Temple's bound by hand for the lowest S level of charges −3, −1, +9 with masses 3, 2, 12

Particles 1, 2 and 3 have charges −3, −1, +9 and masses 3, 2, 12, and move in continuous space. With ħ = 1,
H = p₁²/6 + p₂²/4 + p₃²/24 − 27/r₁ − 9/r₂ + 3/r₁₂,
where r₁ and r₂ are measured from particle 3 and p₃ = −p₁ − p₂.
The S sector has L = 0 and even parity. Its continuum starts at E∞ = −874.8, the 1s energy of the pair (1, 3), whose reduced mass is 2.4. Enclose its lowest level E₁ with a single exponential, relative to the binding energy B = E∞ − E₁.

Bounds are rounded outwards (lower ones down, upper ones up). Gaps and the final percentages come from the printed numbers.

Removing the recoil. Particle 3's kinetic energy and a share of particle 1's attraction form a hydrogenic problem, so p₃²/24 − 5.4/r₁ ≥ −12 × 5.4²/2. That leaves an atom with a fixed centre:
H ≥ H′ = p₁²/6 + p₂²/4 − 21.6/r₁ − 9/r₂ + 3/r₁₂ − 174.96

The next level. Removing the positive term 3/r₁₂ lowers the first levels to −955.8 (1s1s), −895.05 (1s2s) and −883.8 (1s3s). On 1s1s and 1s2s, r₁₂ has the matrix D ≈ [0.08734, −0.03024; −0.03024, 0.3344], and by Cauchy–Schwarz 1/r₁₂ is at least the operator that is D⁻¹ on them and 0 elsewhere (Bazley's projection). Adding 3D⁻¹ to their energies gives [−920.34, 3.21; 3.21, −885.79], with eigenvalues −920.64 and −885.49. 1s3s and the higher states stay put, so, rounding down, E₂ ≥ −885.5. With no level in between, (H − E₁)(H + 885.5) ≥ 0, which is Temple's E₁ ≥ ⟨H⟩ − σ²/(−885.5 − ⟨H⟩) for a state with ⟨H⟩ < −885.5 and variance σ².

An uncorrelated function. Take φ = exp(−64.8r₁ − 4r₂), with θᵢ the angle at particle i:
Hφ/φ = −13192/15 − 20/(3r₂) + 3/r₁₂ − 21.6 cos θ₃.
Here ⟨1/r₂⟩ = 4, ⟨1/r₁₂⟩ ≈ 3.974 and ⟨cos θ₃⟩ = 0, so ⟨H⟩ ≈ −879.467 − 26.667 + 11.922 = −894.212, which rounds up to −894.21. Also ⟨1/r₁₂²⟩ ≈ 30.99, ⟨1/r₂²⟩ = 32, ⟨1/(r₂r₁₂)⟩ = 54108/1849, ⟨cos² θ₃⟩ = 1/3 and ⟨cos θ₃/r₁₂⟩ ≈ 0.2063. The covariances of 1/r₂, 1/r₁₂ and cos θ₃ are
[16.00, 13.37, 0; 13.37, 15.20, 0.2063; 0, 0.2063, 0.3333].
Weighted by the coefficients in Hφ/φ, the diagonal gives 711 + 137 + 156 and the cross terms −562, so σ² ≈ 442. Subtracting 442/8.71 gives −945.0 ≤ E₁ ≤ −894.21.

A correlated function. Take φ = exp(−64.8r₁ − 3r₂ − 0.65r₁₂):
Hφ/φ ≈ −877.601 − 7.25/r₂ + 85/(24r₁₂) − 14.04 cos θ₁ − 0.975 cos θ₂ − 16.2 cos θ₃.
Here ⟨1/r₂⟩ ≈ 3.646, ⟨1/r₁₂⟩ ≈ 3.633, ⟨cos θ₁⟩ ≈ 0.04604, ⟨cos θ₂⟩ ≈ 0.9945 and ⟨cos θ₃⟩ ≈ 0.009975, so ⟨H⟩ ≈ −877.601 − 26.434 + 12.867 − 0.646 − 0.970 − 0.162 = −892.946, which rounds up to −892.94. The covariances of 1/r₂, 1/r₁₂, cos θ₁, cos θ₂ and cos θ₃ are
[13.2, 11.3, 0.174, −0.0610, −6.12e-4; 11.3, 12.8, −0.00276, −0.0597, 0.174; 0.174, −0.00276, 0.333, −9.21e-4, −0.330; −0.0610, −0.0597, −9.21e-4, 9.38e-4, −9.41e-4; −6.12e-4, 0.174, −0.330, −9.41e-4, 0.333].
Weighted by the coefficients in Hφ/φ, the diagonal gives 694 + 161 + 66 + 0.0009 + 87 and the cross terms −715, so σ² ≈ 293. Subtracting 293/7.44 gives −932.4 ≤ E₁ ≤ −892.94.

For scale, a separate calculation with 111 Hylleraas terms gives −907.5370 ≤ E₁ ≤ −907.5275, whose upper end gives B ≈ 32.7. These are several choices of exp(−αr₁ − βr₂ + γr₁₂), some tuned on a coarse grid:
choice | α, β, γ | E₁ ≤ | σ² | E₁ ≥ | gap/B
hydrogenic | 64.8, 108/7, 0 | −901.0 | 2910 | −1089 | 5.7
tuned for ⟨H⟩ at γ = 0 | 64.8, 11, 0 | −906.79 | 1280 | −967.0 | 1.8
tuned for Temple at γ = 0 | 64.8, 4, 0 | −894.21 | 442 | −945.0 | 1.6
tuned for ⟨H⟩ | 64.3, 9.5, −1.5 | −907.28 | 1077 | −956.8 | 1.5
tuned for Temple | 64.8, 3, −0.65 | −892.94 | 293 | −932.4 | 1.2
exact cusps | 64.8, 108/7, 3.6 | −900.97 | 8160 | −1429 | 16

One more term, ψ = (1 + t f) exp(−64.8r₁ − 3r₂ − 0.65r₁₂), with t chosen for the lower bound:
f | t | E₁ ≤ | σ² | E₁ ≥ | gap/B
r₁₂² | −0.097 | −893.26 | 301.5 | −932.2 | 1.2
The table leaves out f = r₁₂, r₁r₂ cos θ₃, (r₁ − r₂)², r₁r₂, r₁, r₂, r₂² and (r₁₂ − r₂), each of which removes under 3% of the lower bound's error. For f = r₁₂², in Lehmann's form, E₁ ≥ −885.5 + ‖(H + 885.5)ψ‖²/⟨ψ|H + 885.5|ψ⟩ ≈ −885.5 − (348.8 + 40.61t + 153.8t²)/(7.447 + 0.1081t − 0.6550t²), which at t = −0.097 is at least −932.2.

Measured from −907.5275, that function's upper bound is 44% of B higher and its lower bound 75% lower, against 150% without repulsion. Bazley's small matrix itself gives E₁ ≥ −920.7, which is 40% lower, and so beats every Temple bound from these one- and two-term functions.